Frustrating spins 1 on a 7-site fragment of the face-centred cubic lattice

All 7 sites have spin s = 1. H = Σ J Sᵢ·Sⱼ over 13 bonds:
J = 1 on 1–5, 2–5, 2–6, 3–5, 3–6, 4–6, 6–7
J = x on 1–3, 2–3, 3–4, 3–7, 4–7, 5–6
As x rises from 0, bound the first point x* at which the ground state's total spin changes.

Bounds are rounded outwards (lower ones down, upper ones up), and the intercepts and slopes of the states' lines are rounded up. Percentages come from the printed bounds.

Write H = A + xB. For x ≤ 0, Lieb–Mattis applies to the sublattices {1,2,3,4,7} and {5,6}, of spins 5×1 = 5 and 2×1 = 2, so S = 3. Let E be the lowest energy with S = 3, and F that of the other 7 sectors. Certified diagonalization (<0.1 s) gives, at x = 0:
S | multiplets | energy ≥ | slope ⟨B⟩ ≤
0 | 36 | −6.554 | 1.623
1 | 91 | −7.462 | 3.108
2 | 105 | −8.230 | 4.445
3 | 84 | −8.881 | 5.683
4 | 49 | −6.196 | 5.512
5 | 21 | −2.665 | 5.544
6 | 6 | 1.686 | 5.676
The one sector left out has energy ≥ 6.999.

Split B into solvable pieces, with S(…) summing spins:
  S₃·S(1,2) ≥ −1×(2 + 1) = −3
  0.5 S(3,4,7)² ≥ 0
  S₅·S₆ ≥ −1×(1 + 1) = −2
Subtract the squares' s(s+1) terms, 1.5×2 = 3. So B ≥ −3 − 2 − 3 = −8. By Weyl, F ≥ −8.23 − 8x while E's state at x = 0 gives E ≤ −8.88 + 5.683x, so x* ≥ 0.65/13.683 ≥ 0.0475.

E and F are concave, so they lie above their chords and below their states' lines ⟨A⟩ + x⟨B⟩. The spin holds while one of E's lines is under F's chords, and has changed once one of F's lines is under E's chords. A coarse scan first finds the spin changed at x = 0.5, so start there.
x = 0.5: E ≥ −6.162 with line −8.588 + 4.855x, and F ≥ −6.878 (S = 2) with line −6.87 − 0.015x.
  −8.88 + 5.683x minus F's chord is −0.65 at 0 and 0.8395 at 0.5, so x* ≥ 0.5×0.65/1.4895 ≥ 0.21.
  −6.87 − 0.015x minus E's chord is 2.011 at 0 and −0.7155 at 0.5, so x* ≤ 0.5×2.011/2.7265 ≤ 0.37.
x = 0.3: E ≥ −7.206 with line −8.837 + 5.441x, and F ≥ −7.079 (S = 2) with line −7.857 + 2.598x.
  [0, 0.3] is safe: at worst, at 0.3, −7.204 < −7.079.
  −8.837 + 5.441x minus F's chord is −0.1257 at 0.3 and 0.7615 at 0.5, so x* ≥ 0.3 + 0.2×0.1257/0.8872 ≥ 0.328.
  −7.857 + 2.598x minus E's chord is 0.1284 at 0.3 and −0.396 at 0.5, so x* ≤ 0.3 + 0.2×0.1284/0.5244 ≤ 0.349.
x = 0.36: E ≥ −6.8818 with line −8.8052 + 5.3431x, and F ≥ −6.944 (S = 2) with line −7.3235 + 1.0545x.
  −8.8052 + 5.3431x minus F's chord is −0.12327 at 0.3 and 0.062316 at 0.36, so x* ≥ 0.3 + 0.06×0.12327/0.185586 ≥ 0.3398.
  −7.3235 + 1.0545x minus E's chord is 0.19885 at 0.3 and −0.06208 at 0.36, so x* ≤ 0.3 + 0.06×0.19885/0.26093 ≤ 0.3458.
x = 0.343: E ≥ −6.9729 with line −8.8161 + 5.3741x, and F ≥ −6.9674 (S = 2) with line −7.8465 + 2.5632x.
  [0.3, 0.343] is safe: at worst, at 0.343, −6.972 < −6.968.
  −8.8161 + 5.3741x minus F's chord is −0.0053837 at 0.343 and 0.062576 at 0.36, so x* ≥ 0.343 + 0.017×0.0053837/0.0679597 ≥ 0.3443.
  −7.8465 + 2.5632x minus E's chord is 0.0055776 at 0.343 and −0.041948 at 0.36, so x* ≤ 0.343 + 0.017×0.0055776/0.0475256 ≤ 0.3450.

So 0.3443 ≤ x* ≤ 0.3450. The width is 0.20% of the lower end, and Weyl's bound reached 14% of that end. To first order in x, S = 2 would cross at (−8.23 + 8.881)/(5.683 − 4.445) ≈ 0.526. Classical spins start to cant near 0.323. Further diagonalization finds a ground state with S = 2 at x = 0.346 and 0.5; S = 1 at x = 1, 1.5, 2, 3, 5 and 10.